The lowest σ level of BBe⁸⁺ at R = 0.16, by local energies

In atomic units and in the 3D continuum, one electron has h = −∇²/2 − 5/r₁ − 4/r₂, with the two centres fixed 0.16 apart. Bound its lowest energy E.

Final and intermediate bounds are rounded outwards (lower ones down, upper ones up), with their coefficients and those of P rounded in the safe direction. Gaps come from the printed bounds.

1. The united atom. Giving the centres 5/9 and 4/9 of the kinetic energy makes h an average of two atoms of charge 9: E ≥ −9²/2 = −40.5.

2. Separation. Put ξ = (r₁ + r₂)/0.16, η = (r₂ − r₁)/0.16, x = (1 − η)/2 and ψ = (ξ + c)^σ·e^(βη − pξ)P(x), with σ = 1.44/(2p) − 1. Then hψ/ψ + 2p²/0.16² = (GP/P − f)/(2r₁r₂), where y = 1/(ξ + c),
f = σ[2pc + σ + 1 − 2(p(c² − 1) + cσ)y + (σ − 1)(c² − 1)y²] and GP = x(1 − x)(4(p² − β²)P + 4βP′ − P″) + (1 − 2x)((2β − 0.16)P − P′).
By Barta's inequality, P > 0 and GP ≥ P·max f prove that h is at least −2p²/R², with R the distance between the centres. P comes from the power series, and a polynomial is nonnegative on [0, 1] if its coefficients' running sums are.
At p = 0.657, σ = 1.44/1.314 − 1 ≈ 0.095890, and c = 0.95 gives f ≤ 0.2248 − 0.0051y + 0.0085y² ≤ 0.2248 for 0 < y ≤ 1/1.95.
With β = 0.1, P = 1 − 0.19x + 0.29x² has GP − 0.2248P = 0.0052 + 0.025708x + 0.00255876x² + 0.55436608x³ − 0.48911284x⁴, with running sums 0.0052, 0.030908, 0.03346676, 0.58783284, 0.09872.
So E ≥ −2·0.657²/0.16² ≥ −33.7226.
At p = 0.651, σ = 1.44/1.302 − 1 ≈ 0.10599, and c = 0.94 gives f ≤ 0.2470 − 0.0050y + 0.0111y² ≤ 0.2474 for 0 < y ≤ 1/1.94.
With β = 0.2, P = 1 − 0.008x + 0.258x² + 0.047x³ has GP − 0.2474P = 0.0006 + 0.0008632x − 0.001354832x² + 0.548176464x³ − 0.459288044x⁴ − 0.072154588x⁵, with running sums 0.0006, 0.0014632, 0.000108368, 0.548284832, 0.088996788, 0.0168422.
So E ≥ −2·0.651²/0.16² ≥ −33.1095.
At p = 0.6453, σ = 1.44/1.2906 − 1 ≈ 0.11576, and c = 0.936 gives f ≤ 0.26900 − 0.00657y + 0.01269y² ≤ 0.269 for 0 < y ≤ 1/1.936.
With β = 0.1, P = 1 − 0.229x + 0.2621x² − 0.0185x³ + 0.0205x⁴ has GP − 0.269P = 0.00008936x + 0.00075726556x² − 0.000255590404x³ + 0.005628570184x⁴ + 0.02896028604x⁵ − 0.03332579138x⁶, with running sums 0, 0.00008936, 0.00084662556, 0.000591035156, 0.00621960534, 0.03517989138, 0.0018541.
So E ≥ −2·0.6453²/0.16² ≥ −32.5322.

3. A trial state. Take e^(−0.61ξ)Y with Y = 1 + 0.09η + 0.07η². The volume element is (ξ² − η²)dξ dη. So for charges Z₁ and Z₂ and a decay rate w in ξ, ⟨h⟩ = 2⟨w²(ξ² − 1) + (1 − η²)Y′²/Y² − R(Z₁ + Z₂)ξ − R(Z₁ − Z₂)η⟩/(R²⟨ξ² − η²⟩), with separate averages over ξ and η. The weight e^(−1.22ξ) on ξ > 1 gives ⟨ξ⟩ = 111/61 and ⟨ξ²⟩ = 14821/3721. Also
Y² = 1 + 0.18η + 0.1481η² + 0.0126η³ + 0.0049η⁴ and (1 − η²)Y′² = 0.0081 + 0.0252η + 0.0115η² − 0.0252η³ − 0.0196η⁴.
The weight Y² has mean 9847/9375 on |η| < 1, and gives ⟨η⟩ = 4689/78776, ⟨η²⟩ = 13637/39388 and ⟨(1 − η²)Y′²/Y²⟩ = 601/78776. So
⟨h⟩ ≈ 2(0.61²·2.983069 + 0.007629227 − 1.44·1.819672 − 0.16·0.05952321)/(0.16²(3.983069 − 0.3462222)), and ⟨h⟩ ≤ −32.4848.

Result: −32.5322 ≤ E ≤ −32.4848. Relative to the trial state's total binding, 32.4848, the gaps are 24.7% (united atom), 3.8% (P of degree 2), 1.9% (P of degree 3) and 0.15% (P of degree 4). Numerical separation gives −32.4917 (uncertified), 0.0405 above the lower bound and 0.0069 below the upper. At p = 0.6453, the best functions of ξ and η would have max f ≈ 0.268450 and min GP/P ≈ 0.270330 (uncertified), where the proof has 0.269 for both.
With the centres' own energy 20/0.16, the total lies between 92.4678 and 92.5152, at least 104.9678 above the separated limit −25/2.

Second case. One electron has h = −∇²/2 − 5/r₁ − 4/r₂, with the two centres fixed 0.27 apart.

1. The united atom. As in the last case.

2. Separation. Put ξ = (r₁ + r₂)/0.27, η = (r₂ − r₁)/0.27, x = (1 − η)/2 and ψ = (ξ + c)^σ·e^(βη − pξ)P(x), with σ = 2.43/(2p) − 1. Then hψ/ψ + 2p²/0.27² = (GP/P − f)/(2r₁r₂), where y = 1/(ξ + c),
f = σ[2pc + σ + 1 − 2(p(c² − 1) + cσ)y + (σ − 1)(c² − 1)y²] and GP = x(1 − x)(4(p² − β²)P + 4βP′ − P″) + (1 − 2x)((2β − 0.27)P − P′).
At p = 1.06, σ = 2.43/2.12 − 1 ≈ 0.14623, and c = 0.9 gives f ≤ 0.447 + 0.021y + 0.024y² ≤ 0.465 for 0 < y ≤ 1/1.9.
With β = 0.3, P = 1 − 0.2x + 0.7x² has GP − 0.465P = 0.065 + 0.0614x + 1.19622x² + 1.57896x³ − 2.89408x⁴, with running sums 0.065, 0.1264, 1.32262, 2.90158, 0.0075.
So E ≥ −2·1.06²/0.27² = −22472/729 ≥ −30.8258.
At p = 1.007, σ = 2.43/2.014 − 1 ≈ 0.20655, and c = 0.92 gives f ≤ 0.6320 − 0.0146y + 0.0252y² ≤ 0.632 for 0 < y ≤ 1/1.92.
With β = 0.2, P = 1 − 0.502x + 0.62x² − 0.102x³ + 0.112x⁴ has GP − 0.632P = 0.0026x − 0.001206392x² + 0.008735912x³ + 0.000442488x⁴ + 0.446265944x⁵ − 0.436373952x⁶, with running sums 0, 0.0026, 0.001393608, 0.01012952, 0.010572008, 0.456837952, 0.020464.
So E ≥ −2·1.007²/0.27² ≥ −27.8203.
At p = 1.0044, σ = 2.43/2.0088 − 1 ≈ 0.20968, and c = 0.917 gives f ≤ 0.63989 − 0.01361y + 0.02637y² ≤ 0.63997 for 0 < y ≤ 1/1.917.
With β = 0.2, P = 1 − 0.51x + 0.6118x² − 0.1082x³ + 0.1066x⁴ − 0.0033x⁵ + 0.0098x⁶ has GP − 0.63997P = 0.00003 + 0.00016214x + 0.0004114196x² + 0.000836986192x³ − 0.0011305588x⁴ + 0.000256495112x⁵ + 0.041807303344x⁶ + 0.001178134464x⁷ − 0.037977718912x⁸, with running sums 0.00003, 0.00019214, 0.0006035596, 0.001440545792, 0.000309986992, 0.000566482104, 0.042373785448, 0.043551919912, 0.005574201.
So E ≥ −2·1.0044²/0.27² = −27.6768.

3. A trial state. Take e^(−0.93ξ)Y with Y = 1 + 0.2η + 0.2η². The weight e^(−1.86ξ) on ξ > 1 gives ⟨ξ⟩ = 143/93 and ⟨ξ²⟩ = 22949/8649. Also
Y² = 1 + 0.4η + 0.44η² + 0.08η³ + 0.04η⁴ and (1 − η²)Y′² = 0.04 + 0.16η + 0.12η² − 0.16η³ − 0.16η⁴.
The weight Y² has mean 433/375 on |η| < 1, and gives ⟨η⟩ = 56/433, ⟨η²⟩ = 1121/3031 and ⟨(1 − η²)Y′²/Y²⟩ = 18/433. So
⟨h⟩ ≈ 2(0.93²·1.65337 + 0.04157044 − 2.43·1.537634 − 0.27·0.1293303)/(0.27²(2.653370 − 0.3698449)), and ⟨h⟩ ≤ −27.6303.

Result: −27.6768 ≤ E ≤ −27.6303. Relative to the trial state's total binding, 27.6303, the gaps are 46.6% (united atom), 11.6% (P of degree 2), 0.69% (P of degree 4) and 0.17% (P of degree 6). Numerical separation gives −27.6424 (uncertified). At p = 1.0044, the best functions of ξ and η would have max f ≈ 0.638976 and min GP/P ≈ 0.641833 (uncertified), where the proof has 0.63997 for both.
With the centres' own energy 20/0.27, the total lies between 46.3972 and 46.4438, at least 58.8972 above the separated limit −25/2.